Charge transfer with four strictly correlated electrons on 8 sites of a simple cubic lattice

A finite lattice model has four electrons, at most one per site. The sites are A (0,0,0), B (1,0,0), C (1,1,0), D (0,0,1), E (1,0,1), F (2,0,1), G (1,1,1), H (2,1,1). The Coulomb pair energy 60/r is rounded to w = 60, 42, 35, 30, 27, 24 at squared distances r² = 1, 2, 3, 4, 5, 6. For 0 ≤ x ≤ 0.8 the mean occupations are ρ = A 0.7, B 0.9 − x, C x, D 0.8 − x, E 0.8, F x, G 0.2, H 0.6. A plan is a mixture of configurations (lists of occupied sites) with these means, and V(x) is the least mean repulsion of any plan.

The pair energies are
   B  C  D  E  F  G  H
A 60 42 60 42 27 35 24
B    60 42 60 42 42 35
C       35 42 35 60 42
D          60 30 42 27
E             60 60 42
F                42 60
G                   60

Lower bounds. For a potential u on the sites, let c be the least of repulsion minus summed u over the 70 configurations. Averaging over a plan gives V(x) ≥ c + Σ u_i ρ_i(x), a line of slope u_C + u_F − u_B − u_D. Each u below is optimal at the stated x, and a configuration that attains c is in brackets.
1. At x = 0, u = (58, 69, 26, 61, 79, 16, 36, 0) has c = 324 − 267 = 57 (ABDE) and Σuρ = 221.9 − 88x, so V ≥ 278.9 − 88x.
2. At x = 0.8, u = (8, 41, 34, 0, 59, 55, 52, 41) has c = 248 − 156 = 92 (ABFG) and Σuρ = 124.7 + 48x, so V ≥ 216.7 + 48x.
3. Lines 1 and 2 cross at x ≈ 0.46, where u = (18, 29, 0, 21, 51, 21, 11, 7) has c = 263 − 105 = 158 (ABEH) and Σuρ = 102.7 − 29x, so V ≥ 260.7 − 29x.
4. Lines 1 and 3 cross at x ≈ 0.31, where u = (44, 55, 26, 47, 66, 14, 26, 0) has c = 263 − 165 = 98 (ABEH) and Σuρ = 175.9 − 62x, so V ≥ 273.9 − 62x.
5. Lines 2 and 3 cross at x ≈ 0.57, where u = (0, 44, 15, 3, 66, 36, 26, 22) has c = 263 − 132 = 131 (ABEH) and Σuρ = 113.2 + 4x, so V ≥ 244.2 + 4x.
6. Lines 1 and 4 cross at x ≈ 0.19, where u = (57, 68, 26, 60, 78, 16, 36, 0) has c = 261 − 201 = 60 (ABDF) and Σuρ = 218.7 − 86x, so V ≥ 278.7 − 86x.
7. Lines 2 and 5 cross at x ≈ 0.63, where u = (8, 52, 34, 0, 63, 55, 45, 41) has c = 248 − 160 = 88 (ABFG) and Σuρ = 136.4 + 37x, so V ≥ 224.4 + 37x.

Upper bounds. At both ends, and wherever the highest line changes, a plan attains it:
x = 0: 0.3 BDEH + 0.2 ABDE + 0.2 ABDG + 0.2 ABEH + 0.1 ADEH costs 0.3·266 + 0.2·324 + 0.2·281 + 0.2·263 + 0.1·255 = 278.9.
Lines 1 and 6, x = 0.2/2 = 0.1: 0.3 BDEH + 0.2 ABEH + 0.1 ABDF + 0.1 ABDG + 0.1 ABEG + 0.1 ACDE + 0.1 ADEH costs 0.3·266 + 0.2·263 + 0.1·261 + 0.1·281 + 0.1·299 + 0.1·281 + 0.1·255 = 270.1.
Lines 6 and 4, x = 4.8/24 = 0.2: 0.4 ABEH + 0.2 ACDE + 0.2 BDFG + 0.1 ADEH + 0.1 BDEH costs 0.4·263 + 0.2·281 + 0.2·240 + 0.1·255 + 0.1·266 = 261.5.
Lines 4 and 3, x = 13.2/33 = 0.4: 0.2 ABEH + 0.2 ACEF + 0.2 ACEH + 0.2 BDFG + 0.1 ADEH + 0.1 BDEH costs 0.2·263 + 0.2·248 + 0.2·234 + 0.2·240 + 0.1·255 + 0.1·266 = 249.1.
Lines 3 and 5, x = 16.5/33 = 0.5: 0.3 ACEH + 0.2 ACEF + 0.2 BDFG + 0.1 ABEH + 0.1 AEFH + 0.1 BDEH costs 0.3·234 + 0.2·248 + 0.2·240 + 0.1·263 + 0.1·255 + 0.1·266 = 246.2.
Lines 5 and 7, x = 19.8/33 = 0.6: 0.4 ACEH + 0.2 ACEF + 0.2 BDFG + 0.1 AEFH + 0.1 BEFH costs 0.4·234 + 0.2·248 + 0.2·240 + 0.1·255 + 0.1·299 = 246.6.
Lines 7 and 2, x = 7.7/11 = 0.7: 0.3 ACEF + 0.3 ACEH + 0.1 AEFH + 0.1 BDFG + 0.1 BFGH + 0.1 CEFH costs 0.3·248 + 0.3·234 + 0.1·255 + 0.1·240 + 0.1·281 + 0.1·281 = 250.3.
x = 0.8: 0.3 ACEF + 0.2 ACEH + 0.2 CEFH + 0.1 ACFH + 0.1 AEFG + 0.1 BFGH costs 0.3·248 + 0.2·234 + 0.2·281 + 0.1·230 + 0.1·266 + 0.1·281 = 255.1.
Mixing neighbouring plans attains it in between, so V is exact throughout. Its greatest sag below its end-to-end chord is 17.9, and relative to that the largest gap was 49% with 2 lines, 17% with 3, 13% with 4 and 4.6% with 5 or 6.

At a kink two potentials are optimal, so their difference stops a combination of counts n from fluctuating:
x | slope | in every optimal plan
0.1 | −88 → −86 | n(CFGH) = 1
0.2 | −86 → −62 | 13n(CH) + 11n(F) + 3n(G) + n(E) = 14, and also n(EF) = 1
0.4 | −62 → −29 | 3n(FH) + n(EG) = 4
0.5 | −29 → 4 | n(AD) = 1
0.6 | 4 → 37 | 2n(DE) + n(AB) = 3
0.7 | 37 → 48 | 7n(G) − 4n(E) − 11n(B) = −4, and also n(BE) = 1
For any bias b between −62 and −29, V(x) − bx is least at x = 0.4.